Ground-state energy of a 1:1 mixture of vortices with Z = 1 and 8 in 2 dimensions

Classical vortices of the species P and Q, with charges Z = 1 and 8, fill a plane in the proportions 1:1. The pair energy is −Z_i Z_j ln r. A rigid background of charge density −1 neutralizes them, so a formula unit takes the area 9. Bound E₀, the infimum of the energy per formula unit PQ over all periodic arrangements, with any cell.

Bounds are rounded outwards (lower ones down, upper ones up). Gaps and other differences come from the printed bounds.

Spread each charge over a disc of radius a. That can only lower the repulsions, and the smeared system's field energy is nonnegative. Undoing the self-energy and the change in the background's attraction leaves (Z²/2)(ln a − 1/4) − πZa²/4 per particle (Onsager, Lieb and Narnhofer). With one radius for all, the best area is ΣZ²/ΣZ = 65/9, so a = 1.516 and E₀ ≥ −10.85 (bounds use the unrounded a). It's better to let each cover just the background that it neutralizes, which gives Z²(½ ln a − 3/8):
species | a | bound per particle | number
P | 0.56419 | −0.661183 | 1
Q | 1.5958 | −9.044614 | 1
The sum is E₀ ≥ −9.7058.

Neutral crystals can coexist as thick slabs, and their energies add. The table gives Ewald energies per particle. It has the pure crystals and the best compounds tried (overall or for this composition), whose free parameters are tuned within a range.
formula | structure type | if unmixed | change | value, at most
P | triangular | – | – | −0.660558
Q | triangular | – | – | −9.004693
PQ | checkerboard | −4.832626 | 0.0026 | −4.830004
PQ | honeycomb | −4.832626 | 0.12 | −4.714320
PQ | alternating rows (b/a = 1.3) | −4.832626 | 0.26 | −4.569502
PQ₂ | double rows (b/a = 3.74) | −6.223315 | 0.0028 | −6.220516
PQ₂ | snub square | −6.223315 | 0.0037 | −6.219653
P₆Q | triangles in triangles | −1.852577 | −0.0044 | −1.856996
The lowest combination with the right composition is (5/6) Q + (1/6) P₆Q, with E ≤ −9.6704. Here P₆Q is p6mm with a = 4.021, Q at (0, 0), P at (0.422, 0.844). This state is 0.0354 above the better smearing bound. Overlaps account (from unrounded values) for 0.1% (P–P), 0.6% (P–Q) and 11.8% (Q–Q), and field energy for the rest.

More generally, replace each pair energy by a smooth h_ij(r) that is no larger. If the matrix of Fourier transforms ĥ_ij(k) is positive semidefinite, the sum of h over all pairs and self-pairs is a sum of squares over k, so keeping k = 0 alone gives E₀ ≥ [Σ n_i n_j ∫(h_ij − v_ij)/9 − Σ n_i h_ii(0)]/2, where n = 1, 1 and v_ij is the true pair energy. A semidefinite program takes h_ij as a Gaussian-smoothed pair energy plus a polynomial in r² times a Gaussian, and interval arithmetic verifies it. Its dual is the relaxed optimum, a set of neighbour shells (uncertified, and counted only above 0.02 neighbours) that no crystal need have. The uniform discs aren't among these functions, which is why a low degree can do worse. The table has the nearest shell of each kind of pair. Gaps are relative to ΣZ² = 65, the coupling of a formula unit.
method | P around P | Q around P | Q around Q | lower bound | gap | seconds (per Gaussian width)
one radius | – | – | – | −10.85 | 1.8% | –
own radii | – | – | – | −9.7058 | 0.054% | –
degree 3 | 3.57 at 1.24 | 3.16 at 2.19 | 6.21 at 3.17 | −9.860 | 0.29% | 0.6
degree 7 | 0.64 at 1.04 | 3.49 at 2.08 | 5 at 3.10 | −9.7035 | 0.051% | 1.2
degree 15 | 0.79 at 1.05 | 3.3 at 2.07 | 4.92 at 3.09 | −9.6930 | 0.035% | 1.4
degree 25 | 0.83 at 1.05 | 3.27 at 2.07 | 4.91 at 3.09 | −9.6925 | 0.034% | 4.7
So −9.6925 ≤ E₀ ≤ −9.6704. For comparison, Q has 6 Q around Q at 3.04; P₆Q has 2 P around P at 1.07, 2 Q around P at 2.08 and 6 Q around Q at 4.02.

Do the species mix? For one species with Z = 1 at density 1, the same method proves an energy ε of at least −0.6605588 per particle. By scaling, a fully separated state, whatever its crystals, has E ≥ Σ n Z²(ε + ¼ ln Z) ≥ −9.6653, and the pure crystals above give E ≤ −9.6652. The combination above is lower, so mixing saves between 0.0051 and 0.0273 per formula unit.